Ground state of a quantum graph with one independent loop and seven Dirichlet ends

The wires are AB, AC, AD, CF, DE, EH, EL, FG, GJ, HI, HK, IL, JM, CO, DO, FO, GO, IO, JO, LO of length 1. On each, the Hamiltonian is −d²/dx². At an end marked O, ψ = 0. At the vertices A to M, ψ is continuous and its outgoing slopes add up to zero. Bound the lowest level λ₁.

Bounds are rounded outwards (lower ones down, upper ones up), and the tabulated energies are rounded up. Gaps come from the printed bounds.

The total length is 20, and cutting AB, HK or JM would isolate a part from O, so rearrangement onto an interval with one free end gives λ₁ ≥ π²/1600 ≥ 0.00616.

The torsion function w solves −w″ = 1. Its vertex values, named after the vertices, obey Σ(own − neighbour's)/ℓ = Σℓ/2, summed over a vertex's wires, of lengths ℓ:

6A − 2B − 2C − 2D = 3
−2A + 2B = 1
−2A + 6C − 2F = 3
−2A + 6D − 2E = 3
−2D + 6E − 2H − 2L = 3
−2C + 6F − 2G = 3
−2F + 6G − 2J = 3
−2E + 6H − 2I − 2K = 3
−2H + 6I − 2L = 3
−2G + 6J − 2M = 3
−2H + 2K = 1
−2E − 2I + 6L = 3
−2J + 2M = 1

So (A, B, C, D, E, F, G, H, I, J, K, L, M) = (2560, 2907, 1632, 2100, 2699, 1295, 1212, 3043, 1999, 1300, 3390, 1913, 1647)/694.

wire | ℓ | w, with x from the first end | maximum | ∫w | ∫w²
AB | 1 | 1280/347 + x − x²/2 | 4.189 at B | 4.0221 | 16.1995
AC | 1 | 1280/347 − 581x/694 − x²/2 | 3.689 at A | 3.1035 | 9.7821
AD | 1 | 1280/347 − 113x/694 − x²/2 | 3.689 at A | 3.4407 | 11.8763
CF | 1 | 816/347 + 5x/347 − x²/2 | 2.352 at x = 5/347 | 2.1921 | 4.8264
DE | 1 | 1050/347 + 473x/347 − x²/2 | 3.889 at E | 3.5408 | 12.6009
EH | 1 | 2699/694 + 691x/694 − x²/2 | 4.385 at x = 691/694 | 4.2202 | 17.8321
EL | 1 | 2699/694 − 439x/694 − x²/2 | 3.889 at E | 3.4061 | 11.7098
FG | 1 | 1295/694 + 132x/347 − x²/2 | 1.938 at x = 132/347 | 1.8895 | 3.5729
GJ | 1 | 606/347 + 435x/694 − x²/2 | 1.943 at x = 435/694 | 1.8931 | 3.5867
HI | 1 | 3043/694 − 697x/694 − x²/2 | 4.385 at H | 3.7159 | 13.9979
HK | 1 | 3043/694 + x − x²/2 | 4.885 at K | 4.7181 | 22.2823
IL | 1 | 1999/694 + 261x/694 − x²/2 | 2.951 at x = 261/694 | 2.9018 | 8.4230
JM | 1 | 650/347 + x − x²/2 | 2.373 at M | 2.2065 | 4.8910
CO | 1 | 816/347 − 1285x/694 − x²/2 | 2.352 at C | 1.2591 | 2.0476
DO | 1 | 1050/347 − 1753x/694 − x²/2 | 3.026 at D | 1.5963 | 3.3126
FO | 1 | 1295/694 − 474x/347 − x²/2 | 1.866 at F | 1.0163 | 1.3245
GO | 1 | 606/347 − 865x/694 − x²/2 | 1.746 at G | 0.9565 | 1.1705
IO | 1 | 1999/694 − 826x/347 − x²/2 | 2.880 at I | 1.5235 | 3.0139
JO | 1 | 650/347 − 953x/694 − x²/2 | 1.873 at J | 1.0199 | 1.3341
LO | 1 | 1913/694 − 783x/347 − x²/2 | 2.756 at L | 1.4616 | 2.7708

For a positive function, the least value of −w″/w is a lower bound (Barta), so λ₁ ≥ 1/max w ≥ 0.2047. As a trial state, w gives λ₁ ≤ ∫w/∫w² ≈ 50.084/156.55, at most 0.3200.

Grounding one more vertex (ψ = 0 there) gives a lowest level of at most λ₂. The new torsion function peaks at 4.322 for A, 4.596 for B, 219/47 for C, 15/4 for D, 3.179 for E, 4.809 for F, 4.857 for G, 3.608 for H, 3.832 for I, 4.874 for J, 3.873 for K, 3.755 for L and 4.879 for M. With E grounded it has A = 351/131, B = 833/262, C = 515/262, D = 365/262, F = 225/131, G = 221/131, H = 22/13, I = 18/13, J = 483/262, K = 57/26, L = 25/26, M = 307/131 and peaks at B, so Barta gives λ₂ ≥ 0.314.

The energy of w is 50.084/156.55 ≈ 0.3199, and its variance is 20/156.55 − 0.3199² ≈ 0.0254. Temple's inequality needs λ₂ above that energy, so 0.314 is of no use with w. Each further step solves −v″ = w and replaces w by v. The table gives its energy and variance, and Temple's bound both with λ₂ ≥ 0.314 and with λ₂ ≥ 0.496, which an exact count of levels proves.

step | upper | variance | lower, with 0.314 | with 0.496 | smaller gap/upper | time so far
1 | 0.3200 | 0.0254 | no bound | 0.1756 | 45% | <1 ms
2 | 0.29688 | 0.002069 | 0.1760 | 0.2864 | 3.5% | 3 ms
3 | 0.29172 | 0.00051 | 0.2688 | 0.2892 | 0.86% | 6 ms
4 | 0.29031 | 0.0001427 | 0.28428 | 0.28961 | 0.24% | 9 ms

With the bound on λ₂ at 1.71 times the last energy, this converges slowly. On a wire of length ℓ, a solution of energy k² is fixed by its end values, which allows an exact count. The number of levels below k² is Σ⌊kℓ/π⌋ plus the number of negative Gaussian pivots of the vertex matrix with diagonal Σ cot kℓ and off-diagonals −1/sin kℓ.

Here every kℓ is below π, so only the pivots count.

k | pivots, A to M | count
0.5382 | 5.03, 0.918, 3.64, 3.12, 3.80, 3.75, 4.01, 4.01, 4.08, 4.08, 0.503, 0.010, 0.099 | 0
0.5383 | 5.02, 0.917, 3.64, 3.12, 3.80, 3.75, 4.01, 4.00, 4.07, 4.07, 0.503, 0.0067, −0.254 | 1

The count alone gives 0.28965 ≤ λ₁ ≤ 0.28977.